Lower bounds from smaller clusters, for an exciton on a neutral donor with hole mass 2 and electron masses 1.5 and 1 in a plane

Four point charges move in a continuous plane, with H = Σ pᵢ²/2mᵢ + Σᵢ<ⱼ qᵢqⱼ/rᵢⱼ and ħ = 1. Particles 1 to 4 have charges +1, +1, −1, −1 and masses ∞, 2, 1.5, 1. E is the bottom of the spectrum. Labels such as 13 name groups of particles. Bound E by splitting H.

Bounds are rounded outwards (lower ones down, upper ones up). Gaps, and percentages of them, come from the printed numbers.

If H is split into pieces, E is at least the sum of their ground energies. An attraction −g/r with kinetic energy νk²/2, where the momentum k is conjugate to the separation, has the ground energy −2g²/ν. An isolated pair has ν = 1/mᵢ + 1/mⱼ:
attracting pairs | g | ν | energy alone
13 | 1 | 2/3 | −3
14 | 1 | 1 | −2
23 | 1 | 7/6 | −12/7
24 | 1 | 1.5 | −4/3

Drop the repulsions (12, 34) and divide each particle's kinetic energy equally among its attractions. Rounded down, the pairs get ν₁₃ = 1/3; ν₁₄ = 0.5; ν₂₃ = 7/12; ν₂₄ = 0.75, so E ≥ −2[1/(1/3) + 1/0.5 + 1/(7/12) + 1/0.75] ≥ −16.096. Better, particle 2 gives 0.83 to 23 and 0.17 to 24; 3 gives 0.81 to 13 and 0.19 to 23; 4 gives 0.54 to 14 and 0.46 to 24. Then ν₁₃ = ν₁₄ = 0.54; ν₂₃ = 13/24; ν₂₄ = 0.545, and E ≥ −2[2 × 1/0.54 + 1/(13/24) + 1/0.545] ≥ −14.770.

Any combination Σcₙpₙ with cⱼ − cᵢ = 1 (and c₁ = 0) is conjugate to the separation of i and j. A semidefinite program picks
k₁₃ = 0.263p₂ + p₃ + 0.079p₄, ν₁₃ = 0.544
k₁₄ = 0.193p₂ + 0.046p₃ + p₄, ν₁₄ = 0.711
k₂₃ = −0.606p₂ + 0.394p₃ − 0.134p₄, ν₂₃ = 0.744
k₂₄ = −0.436p₂ − 0.075p₃ + 0.564p₄, ν₂₄ = 0.851
To three decimals, Σνk² is 0.499p₂² + 0.666p₃² + 0.998p₄² − 0.001p₂·p₃ − 0.001p₂·p₄ + 0.001p₃·p₄, and twice the kinetic energy is 0.5p₂² + 0.667p₃² + p₄². Unrounded, the latter minus the former is positive semidefinite. So E ≥ −2[1/0.544 + 1/0.711 + 1/0.744 + 1/0.851] ≥ −11.528.

A triple can also keep part of a repulsion. Each takes a positive part of the kinetic form, which fixes its three ν (rounded here, with their shares of the isolated values; the rest of each is spent in triples that lack that pair). Its energy is at least inf (hφ)/φ for its Hamiltonian h and any φ > 0 (Barta). Here log φ is a polynomial of 255 terms in compactified distances, and Bernstein expansions verify the infimum. With optimized shares:
134: potential −0.52/r₁₃ − 0.64/r₁₄ + 0.69/r₃₄, with ν₁₃ = 0.3068 (46%), ν₁₄ = 0.4512 (45%), ν₃₄ = 0.5144 (31%). Its pair 14 alone would have −1.816, and the triple is above −1.8431.
234: potential −0.23/r₂₃ − 0.4/r₂₄ + 0.31/r₃₄, with ν₂₃ = 0.2315 (20%), ν₂₄ = 0.4604 (31%), ν₃₄ = 0.0838 (5.0%). Its pair 24 alone would have −0.6950, and the triple is above −0.7284, by a smaller φ of 107 terms.
123: potential −0.48/r₁₃ − 0.77/r₂₃ + 0.67/r₁₂, with ν₁₃ = 0.3490 (52%), ν₂₃ = 0.7572 (65%), ν₁₂ = 0.1311 (26%). Its pair 23 alone would have −1.566, and the triple is above −1.7198.
124: potential −0.36/r₁₄ − 0.6/r₂₄ + 0.33/r₁₂, with ν₁₄ = 0.4570 (46%), ν₂₄ = 0.7849 (52%), ν₁₂ = 0.0786 (16%). Its pair 24 alone would have −0.9173, and the triple is above −1.2448, by a smaller φ of 71 terms.
So E ≥ −1.8431 − 0.7284 − 1.7198 − 1.2448 ≥ −5.537.

From above, 200 correlated Gaussians give E ≤ −4.591, in ball arithmetic. Relative to that energy:
pieces | E ≥ | gap | seconds
pairs, equal shares | −16.096 | 251% | –
pairs, tuned shares | −14.770 | 222% | –
pairs, mixed momenta | −11.528 | 151% | 0.03
triples | −5.537 | 21% | 220
Thus −5.537 ≤ E ≤ −4.591, from the row for triples. Triples close 86% of the gap that pairs leave.

The rest is uncertified. The triples' own trial energies add up to −5.352, so up to about 20% of their gap comes from bounding them, and the rest from the splitting. With the repulsions dropped, the best triples would give about −10.9. In the Gaussian state the repulsion is 1.74 (12) and 1.73 (34), or 50% of the pairs' gap of 6.937. Each triple's mean in that state exceeds its bound. The last column is the loss, relative to |E|, of the best splitting without that triple and its copies.
triple | mean | excess, over all copies | loss without it
134 | −1.5700 | 0.2731 | 16%
234 | −0.4869 | 0.2415 | 7.7%
123 | −1.5369 | 0.1829 | 25%
124 | −0.9976 | 0.2472 | 8.4%

The relaxations' optimal ⟨1/r⟩, beside the Gaussian state's:
pairs | coupling | pairs' optimum | triples' optimum | Gaussians
12 | +1 | dropped | 1.6 | 1.74
13 | −1 | 7.35 | 4.7 | 5.20
14 | −1 | 5.63 | 3.2 | 2.60
23 | −1 | 5.38 | 2.9 | 2.34
24 | −1 | 4.70 | 2.8 | 2.51
34 | +1 | dropped | 1.2 | 1.73